Two electrons on a ring, between two solvable couplings

Two spin-polarized electrons on a ring have H = ½(p₁² + p₂²) + V, with V = 5/r along the chord r, for unit radius. For a radius of 5 bohr the energy is E/25 hartree. E is the lowest level with total angular momentum 1.

Bounds are rounded outwards (lower ones down, upper ones up), and λ's fraction of the way between the solvable couplings is rounded down. Relative errors come from the printed numbers.

Write the state as f(r) times the free state with momenta 0 and 1. On f, H = 1/2 + K + V, and means ⟨…⟩ have the weight r²/(4 − r²)^(1/2) on [0, 2]. Here Krᵏ = ¼k(k + 2) rᵏ − k(k + 1) rᵏ⁻². With V = λ/r and ε = E − 1/2, f = Σcₖrᵏ needs k(k + 1)cₖ = λcₖ₋₁ + [¼(k − 2)k − ε]cₖ₋₂, with c₀ = 1.

To end at degree 2 the series needs ε = 2, and then c₁ = (1/2)λ, c₂ = −1/3 + (1/12)λ² and c₃ = −(23/288)λ + (1/144)λ³. The largest zero of c₃, λ² = 23/2, λ ≈ 3.39116, gives the nodeless ground state f ≈ 1 + 1.696r + 0.6250r².

To end at degree 3 the series needs ε = 15/4, and then c₁ = (1/2)λ, c₂ = −5/8 + (1/12)λ², c₃ = −(17/96)λ + (1/144)λ³ and c₄ = 7/128 − (31/1920)λ² + (1/2880)λ⁴. The largest zero of c₄, λ² = 93/4 + √(6129/16), λ ≈ 6.54385, gives likewise f ≈ 1 + 3.272r + 2.943r² + 0.7872r³.

ε(λ) is concave, being a minimum of linear functions, and λ = 5 lies at least 0.51030 of the way from 3.39116 to 6.54385, so ε ≥ 2 + 0.51030 × 7/4 ≥ 2.8930. The two exact states, used as trial states, give the tangents 2 + 1.60884 × 0.56468 ≤ 2.9085 and 15/4 − 1.54385 × 0.54789 ≤ 2.9042, whose slopes are their means of 1/r.

At λ = 5 itself, take ε = 2.778, the best from a scan, and stop at degree 3, working with exact coefficients and rounding only for display:
f ≈ 1 + 2.5r + 1.6203r² + 0.25264r³
(K + V − 2.778)f ≈ 0.002575r² + 0.2456r³.
Both are positive, so Barta gives ε ≥ 2.778.
With 3.688 and degree 2:
f ≈ 1 + 2.5r + 1.4687r²
(K + V − 3.688)f ≈ −0.001667r − 2.479r².
Their signs differ everywhere, so the mean energy is lower and ε ≤ 3.688.

⟨Krᵏ⟩ = 0 and ⟨r⟩ = μ = (16/3)/π ≈ 1.697653 give ⟨r²⟩ = 3, ⟨r³⟩ = (16/5)μ, ⟨r⁴⟩ = 10, ⟨r⁵⟩ = (384/35)μ and ⟨r⁶⟩ = 35. So Barta's unrounded f has ⟨f²⟩ ≈ 141.09, mean 2.778 + 0.12157139 and variance 0.00034720. The series ends at degree 4 with one change of sign at λ ≈ 4.707, where the second level is therefore at least 6, and it rises with λ, so Temple subtracts 0.00034720/(6 − 2.89957139).

Against the estimate ε ≈ 2.89946709 from 14 powers:
method | ε | relative error
chord | ≥ 2.8930 | 0.22%
series of degree 3 | ≥ 2.778 | 4.2%
Temple | ≥ 2.8994594 | 0.00027%
better tangent | ≤ 2.9042 | 0.16%
series of degree 2 | ≤ 3.688 | 27%
mean of Barta's f | ≤ 2.89958 | 0.0039%
Hence 3.3994594 ≤ E ≤ 3.39958.